Two-sided bounds on the π ionization energies of 4-cyanopyridine

4-Cyanopyridine, C₆H₄N₂, is the planar ring N–CH–CH–C(CN)–CH–CH, numbered 1 to 6 in that order, with C7–N8 on C4. The ring atoms lie on a circle in the yz plane, with z pointing from its centre to N1 and numbers increasing from +z towards +y, and outside bonds are radial. Its bonds, and their symmetric copies, are N1–C2 = 1.33, C2–C3 = 1.40, C3–C4 = 1.41, C4–C7 = 1.44, C7–N8 = 1.16 and C–H = 1.09 Å. Ĥ is the Coulomb Hamiltonian of 8 π electrons (46 more are frozen) in 8 orbitals: π₁² π₂² π₃² π₄² of Hartree–Fock (RHF) in cc-pVDZ, and the 4 virtual π combinations closest to the STO-3G space. Its rounded integrals define a finite-basis problem, not the continuum one. Energies are in eV, with totals counted from E(RHF) = −338.448 Eh. The Fock levels are π₁ −15.68 (18% each on C4 and N1), π₂ −13.78 (35% on C7), π₃ −10.70 (28% on C4), π₄ −10.14 (26% each on C3 and C5), π₅ 3.83 (25% on C4), π₆ 5.39 (26% each on C2 and C6), π₇ 9.03 (31% on C7) and π₈ 12.23 (23% on C4). Percentages are uncertified weights of orbitals on atoms and, below, of vectors in excitations i → a of the RHF determinant (only the largest are listed).

ψ is the lowest of 924 ¹A₁ states (in C₂v). Bound the vertical ionization energies I₁ ≤ I₂ ≤ …, counted within each symmetry, to ²A₂ and ²B₁ states of C₆H₄N₂⁺ in the same orbitals, with trial spaces of up to n + 1 holes and n particles (1h, 2h1p, …) and sharp floors under higher levels. Bounds are rounded outwards. Widths are taken from the printed bounds; other table entries, intermediate steps and diagnostics use unrounded values.

As exceptions, the intervals for I + ε and comparisons between bounds come from the printed numbers. In the tables, the Ritz value θ₁ is an upper bound, and so is rounded up.

A converged Temple bound fixes ψ's energy at −2.6814. Counted from there, Ritz values θ_j are upper bounds on I_j. Let W be the Gram matrix of their residuals, with W₁₁ = σ₁². Let β_m be level m + 1, rounded down after an untimed diagonalization and proved by a Cholesky factorization, so that I_(m+1) ≥ β_m. If θ_m < β_m, the eigenvalues of the m×m matrix θ_j δ_jk − W_jk/√((β_m − θ_j)(β_m − θ_k)) are lower bounds on I₁ to I_m (Lehmann; Temple for m = 1).

²A₂ has 1148 states, beginning with 87% π₄ hole, 53% π₃ π₄ → π₅, 30% π₄² → π₆ and 33% π₃ π₄ → π₅, and β₁ = 16.28, β₂ = 17.34 and β₃ = 18.05. The bare π₄ hole has θ = 10.136 + 2.681, and 19% of its variance is from 2h1p terms; its largest part is 7.6% π₂ π₃ π₄ → π₅ π₇. At 4h3p, θ₁ = 10.283, θ₂ = 16.383, W₁₁ = 3.536, W₂₂ = 4.250 and |W₁₂| = 0.2381. Temple gives I₁ ≥ 10.283 − 3.536/(16.28 − 10.283) ≈ 9.69. For m = 2 the diagonal is 10.283 − 3.536/7.057 = 9.78 and 16.383 − 4.250/0.957 = 11.94, and the coupling 0.2381/√(7.057×0.957) = 0.0916, so I₁ ≥ 9.77 and I₂ ≥ 11.94.
space | size | ms | θ₁ | σ₁ | I₁ ≥ (m = 1) | I₁ ≥ (m = 2) | I₁ ≥ (m = 3) | I₂ without β₁
1h | 1 | 2 | 12.82 | 7.39 | −2.96 | – | – | –
2h1p | 29 | 4 | 12.05 | 6.61 | 1.72 | – | – | ≤ 18.46
3h2p | 197 | 7 | 10.38 | 2.60 | 9.23 | – | – | ≤ 17.44
4h3p | 574 | 28 | 10.29 | 1.88 | 9.69 | 9.77 | 9.82 | [11.94, 16.39]
5h4p | 951 | 100 | 10.209 | 0.424 | 10.179 | 10.183 | 10.185 | [14.94, 16.32]
6h5p | 1119 | 180 | 10.2067 | 0.226 | 10.1982 | 10.1994 | 10.2001 | [16.253, 16.283]
At 6h5p, m = 3 is 1.3 times as tight as Temple.

²B₁ has 1204 states, beginning with 86% π₃ hole, 70% π₂ hole, 61% π₁ hole and 40% π₃ π₄ → π₆, and β₁ = 13.30, β₂ = 14.36 and β₃ = 16.66. The bare π₃ hole has θ = 10.704 + 2.681, and 24% of its variance is from 2h1p terms; its largest part is 8.7% π₃ π₄² → π₆². At 3h2p, Temple gives I₁ ≥ 10.828 − 2.730²/(13.30 − 10.828) ≈ 7.81.
space | size | ms | θ₁ | σ₁ | I₁ ≥ (m = 1) | I₁ ≥ (m = 2) | I₁ ≥ (m = 3) | I₂ without β₁ | I₃ without β₂
1h | 3 | 4 | 13.39 | 7.50 | – | – | – | ≤ 16.47 | ≤ 18.36
2h1p | 39 | 4 | 12.42 | 6.47 | −34.83 | – | −164 | [−13.36, 15.22] | [2.57, 16.42]
3h2p | 215 | 7 | 10.83 | 2.73 | 7.81 | 1.67 | 8.78 | [9.55, 13.59] | [10.81, 14.73]
4h3p | 602 | 30 | 10.71 | 1.82 | 9.42 | 9.77 | 10.14 | [12.28, 13.39] | [12.66, 14.47]
5h4p | 989 | 110 | 10.636 | 0.466 | 10.554 | 10.577 | 10.599 | [13.232, 13.308] | [14.23, 14.37]
6h5p | 1165 | 180 | 10.6333 | 0.225 | 10.6142 | 10.6196 | 10.6248 | [13.288, 13.304] | [14.336, 14.366]
At 4h3p, m = 3 is 2.3 times as tight as Temple. At 3h2p, m = 2 is 3.0 times looser than Temple.

The best bounds, including those from β, compare with Koopmans' theorem (ε is the Fock level, as rounded) as follows, for the distinct tabulated levels enclosed to within 2 eV:
state | largest part | I | width/I | Koopmans' −ε | I + ε
1 ²A₂ | 87% π₄ hole | [10.2001, 10.2067] | 0.065% | 10.14 | [0.0601, 0.0667]
1 ²B₁ | 86% π₃ hole | [10.6248, 10.6333] | 0.080% | 10.70 | [−0.0752, −0.0667]
2 ²B₁ | 70% π₂ hole | [13.30, 13.304] | 0.030% | 13.78 | [−0.480, −0.476]
3 ²B₁ | 61% π₁ hole | [14.36, 14.366] | 0.042% | 15.68 | [−1.320, −1.314]
2 ²A₂ | 53% π₃ π₄ → π₅ | [16.28, 16.283] | 0.018% | – | –